Certified correlations of the spin-(½, 1, 1, ½) Heisenberg chain of linked three-pointed stars

Each cell n ∈ ℤ has spins aₙ, bₙ, cₙ and dₙ of lengths ½, 1, 1 and ½ (ħ = 1), and

H = Σₙ [aₙ·bₙ + bₙ·cₙ + bₙ·dₙ + 2 dₙ·aₙ₊₁].

Bound the mean of O = (bₙ·cₙ)², averaged over n, in every ground state, and then other correlations.

Bounds, including those on probabilities, are rounded outwards (lower ones down, upper ones up). Widths and probabilities come from the printed bounds.

The spectrum of O runs from 1 to 4. A matrix-product state of bond dimension χ = 48 has energy at most U = −3.8946 per cell. A ground state of H is a trial state for H + tΣₙO, so if that operator's energy is at least L(t), then t⟨O⟩ ≥ L(t) − U.

For t = 0.25, that operator is the sum of the translates of

K = 0.3 a₁·b₁ + 0.7 a₂·b₂ + b₁·c₁ + b₁·d₁ + 2 d₁·a₂ + 0.25 (b₁·c₁)².

The lowest sectors of K begin at −3.010 for total spin ½, −3.182 for 3/2 and −2.440 for 5/2. So ⟨O⟩ ≥ (−3.182 + 3.8946)/0.25 ≥ 2.850.

For t = −0.5, take

K = (7/12) a₁·b₁ + (5/12) a₂·b₂ + b₁·c₁ + b₁·d₁ + 2 d₁·a₂ − 0.5 (b₁·c₁)².

The lowest sectors of K begin at −5.713 for total spin ½, −5.7681 for 3/2 and −3.821 for 5/2. So ⟨O⟩ ≤ (−5.769 + 3.8946)/(−0.5) ≤ 3.749.

Averaged over translations, any state's density matrix on the consecutive sites a₁, b₁, c₁, d₁, a₂, b₂, c₂, d₂, a₃ (written a₁…a₃) has equal marginals on its first and last five spins. Minimizing the energy over all such matrices, at round values of t picked with hindsight from the optimization below, gives:

t | L(t) | ⟨O⟩
−0.5 | −5.751 | ≤ 3.713
−0.2 | −4.6251 | ≤ 3.653
−0.1 | −4.2626 | ≤ 3.680
0.05 | −3.7422 | ≥ 3.048
0.1 | −3.5783 | ≥ 3.163
0.2 | −3.2727 | ≥ 3.109

With t optimized for each side, and shown rounded, the interval closes as follows. Each row rests on separate certificates, which are not printed. Widths are fractions of the operator's spectral range.

best cluster tried of each length, by L(0) | L(0) | best t (lower, upper) | ⟨O⟩ | width | time
b₁…b₂ | −4.054 | 0.27068, −1.854 | 2.487 to 3.974 | 50% | 0.5 s
a₁…b₂ | −3.946 | 0.1809, −0.375 | 2.891 to 3.741 | 28% | 0.2 s
a₁…c₂ | −3.926 | 0.1462, −0.264 | 3.043 to 3.698 | 22% | 0.5 s
a₁…d₂ | −3.926 | 0.146, −0.264 | 3.043 to 3.698 | 22% | 1 s
a₁…a₃ | −3.912 | 0.1163, −0.179 | 3.167 to 3.652 | 16% | 3 s

Without any U, a₁…a₃ allows 1 to 4; with U = −2.49999 (χ = 1), 1 to 4; with U = −3.615 (χ = 2), 2.070 to 3.989; with U = −3.883 (χ = 4), 3.078 to 3.706; with U = −3.8924 (χ = 8), 3.148 to 3.664.

The same method bounds other means. The last two columns, from the density matrix that gives L(0) and from the trial state, are uncertified.

operator | spectral range | proved on a₁…a₃ | width | at L(0) | trial state
aₙ·bₙ | 1.5 | −0.568 to −0.334 | 16% | −0.455 | −0.422
bₙ·cₙ | 3 | −1.882 to −1.708 | 5.8% | −1.805 | −1.830
dₙ·aₙ₊₁ | 1 | −0.653 to −0.542 | 11% | −0.601 | −0.610
(bₙ·cₙ)² | 3 | 3.167 to 3.652 | 16% | 3.435 | 3.505
cₙ·dₙ | 1.5 | 0.278 to 0.417 | 9.3% | 0.356 | 0.339
cₙ·aₙ₊₁ | 1.5 | −0.474 to −0.260 | 14% | −0.369 | −0.351
dₙ·bₙ₊₁ | 1.5 | 0.242 to 0.392 | 10% | 0.324 | 0.300
aₙ·dₙ | 1 | 0.051 to 0.165 | 11% | 0.112 | 0.086
cₙ·bₙ₊₁ | 3 | 0.241 to 0.697 | 15% | 0.492 | 0.326

These averages over n have consequences. The spins aₙ and bₙ add up to ½ with mean probability 55.6 to 71.2%. The spins bₙ and cₙ are entangled for at least some n, as −1.708 < −1, the limit for separable states. The spins dₙ and aₙ₊₁ are entangled for at least some n, as −0.542 < −0.25, and form a singlet with mean probability 79.2 to 90.3%.